Local energies of the spin-(1, ½) Ising chain with single-ion anisotropy and a field along x

Each cell n ∈ ℤ has spins aₙ and bₙ of lengths 1 and ½ (ħ = 1), and

H = Σₙ [−aᶻₙbᶻₙ − bᶻₙaᶻₙ₊₁ + (aᶻₙ)² − 0.5 (aˣₙ + bˣₙ)].

Bound the ground-state energy per cell, e, by Barta's inequality with Jastrow functions.

Bounds are rounded outwards (lower ones down, upper ones and ⟨H⟩ up), but values after ≈ are rounded to the nearest. Gaps come from the printed bounds.

No off-diagonal element in the z basis is positive. The ground state is then nonnegative, so for any ψ > 0, e is an average of the local energy Hψ/ψ per cell over configurations, and at least its minimum. For spins of length s and z component m, put ψ = φ Π √binomial(2s, s + m). A step from m to m ± 1 then contributes s ∓ m in place of a square root. A pattern lists the sites in the order a₁, b₁, a₂, … and repeats. In patterns, +, 0 and − are m = 1, 0 and −1.

For φ = 1 the local energy is −0.75 on +↑, 1.25 on +↓, 0.25 on +↑+↓ and −0.25 on +↑0↓, and a search of all patterns finds nothing lower than −0.75.

For φ = Πₙ u^((aᶻₙ)²) v^(2 (aᶻₙbᶻₙ + bᶻₙaᶻₙ₊₁)), lowering aᶻₙ multiplies φ by u^(−2aᶻₙ + 1) v^(−2bᶻₙ₋₁ − 2bᶻₙ); lowering bᶻₙ, by v^(−2aᶻₙ − 2aᶻₙ₊₁) (with the values before the move).

pattern | local energy | at u = 4/7, v = 4/3
+↑ | −0.5u⁻¹v⁻² − 0.25v⁻⁴ | −0.5713
+↓ | 2 − 0.5u⁻¹v² − 0.25v⁴ | −0.3457
0↑ | −0.25 − 0.25(uv⁻² + uv²) | −0.5843
+↑+↓ | 1 − 0.5u⁻¹ − 0.125(v⁻⁴ + v⁴) | −0.3096
+↑0↑ | −0.25(u⁻¹v⁻² + v⁻²) − 0.125(uv⁻² + uv²) | −0.5539

Each piece of the local energy depends on at most three consecutive spins, so a configuration is a path through overlapping words, and the lowest is a cycle. The table shows a few, including the lowest from a search of them all, the pattern 0↑, so e ≥ −589/1008 ≈ −0.5843.

For φ = Πₙ u^((aᶻₙ)²) v^(2 (aᶻₙbᶻₙ + bᶻₙaᶻₙ₊₁)) w^(aᶻₙaᶻₙ₊₁) t^(2 bᶻₙbᶻₙ₊₁), lowering aᶻₙ multiplies φ by u^(−2aᶻₙ + 1) v^(−2bᶻₙ₋₁ − 2bᶻₙ) w^(−aᶻₙ₋₁ − aᶻₙ₊₁); lowering bᶻₙ, by v^(−2aᶻₙ − 2aᶻₙ₊₁) t^(−2bᶻₙ₋₁ − 2bᶻₙ₊₁).

pattern | local energy | at u = 13/25, v = 11/8, w = 25/24, t = 19/18
+↑ | −0.5u⁻¹v⁻²w⁻² − 0.25v⁻⁴t⁻² | −0.5315
+↓ | 2 − 0.5u⁻¹v²w⁻² − 0.25v⁴t⁻² | −0.4774
0↑ | −0.25(t⁻² + uv⁻² + uv²) | −0.53892
+↑+↓ | 1 − 0.5u⁻¹w⁻² − 0.125(v⁻⁴t² + v⁴t²) | −0.4229
+↑0↑ | −0.25(u⁻¹v⁻² + v⁻²t⁻²) − 0.125(uv⁻²w⁻² + uv²w²) | −0.5380
0↑0↓ | −0.25t² − 0.5u | −0.5385

With words of five spins, the search finds no cycle below the pattern 0↑, so e ≥ −0.5390.

A matrix-product state of bond dimension 16 gives e ≤ −0.5178. Each row below optimizes one factor for every product of z components of its type and of even degree. Distances count places in the order above. The factors printed above were simplified, so a row of the same type can do better. A gap is the distance to −0.5178 as a fraction of that bound's depth below the infinite-temperature energy of 2/3.

products | factors | e ≥ | gap | some lowest patterns | ⟨H⟩ in ψ | time
one site | 1 | −0.75 | 20% | +↑, 0↓ | −0.24999 | 0.01 s
pairs, distance ≤ 1 | 3 | −0.573 | 4.7% | +↑, +↓, 0↓ | −0.5119 | 0.01 s
pairs, distance ≤ 2 | 5 | −0.536 | 1.5% | +↓, 0↓, −↑ | −0.51609 | 0.02 s
pairs, distance ≤ 3 | 7 | −0.536 | 1.5% | +↓, 0↑, 0↓ | −0.5164 | 0.03 s
pairs, distance ≤ 4 | 9 | −0.532 | 1.2% | +↓, −↑, +↑+↑0↑ | −0.5166 | 0.1 s
pairs, distance ≤ 5 | 11 | −0.532 | 1.2% | +↓, −↑, +↑+↑0↑ | not computed | 0.5 s
degree ≤ 4, distance ≤ 2 | 9 | −0.5274 | 0.81% | +↑, 0↓, +↑0↑ | −0.51734 | 0.03 s
degree ≤ 4, distance ≤ 3 | 19 | −0.5246 | 0.57% | +↑, 0↑, 0↓ | −0.51778 | 0.2 s

So local energies and that state give −0.5246 ≤ e ≤ −0.5178. The lower bound comes from the optimized factors of the row “degree ≤ 4, distance ≤ 3”, by a separate certificate that is not printed. For comparison, locally translation-invariant density matrices on five spins give e ≥ −0.5207 (0.08 s), a gap of 0.0029, which is 2.3 times narrower than the 0.0068 of local energies. Altogether, with those density matrices, −0.5207 ≤ e ≤ −0.5178.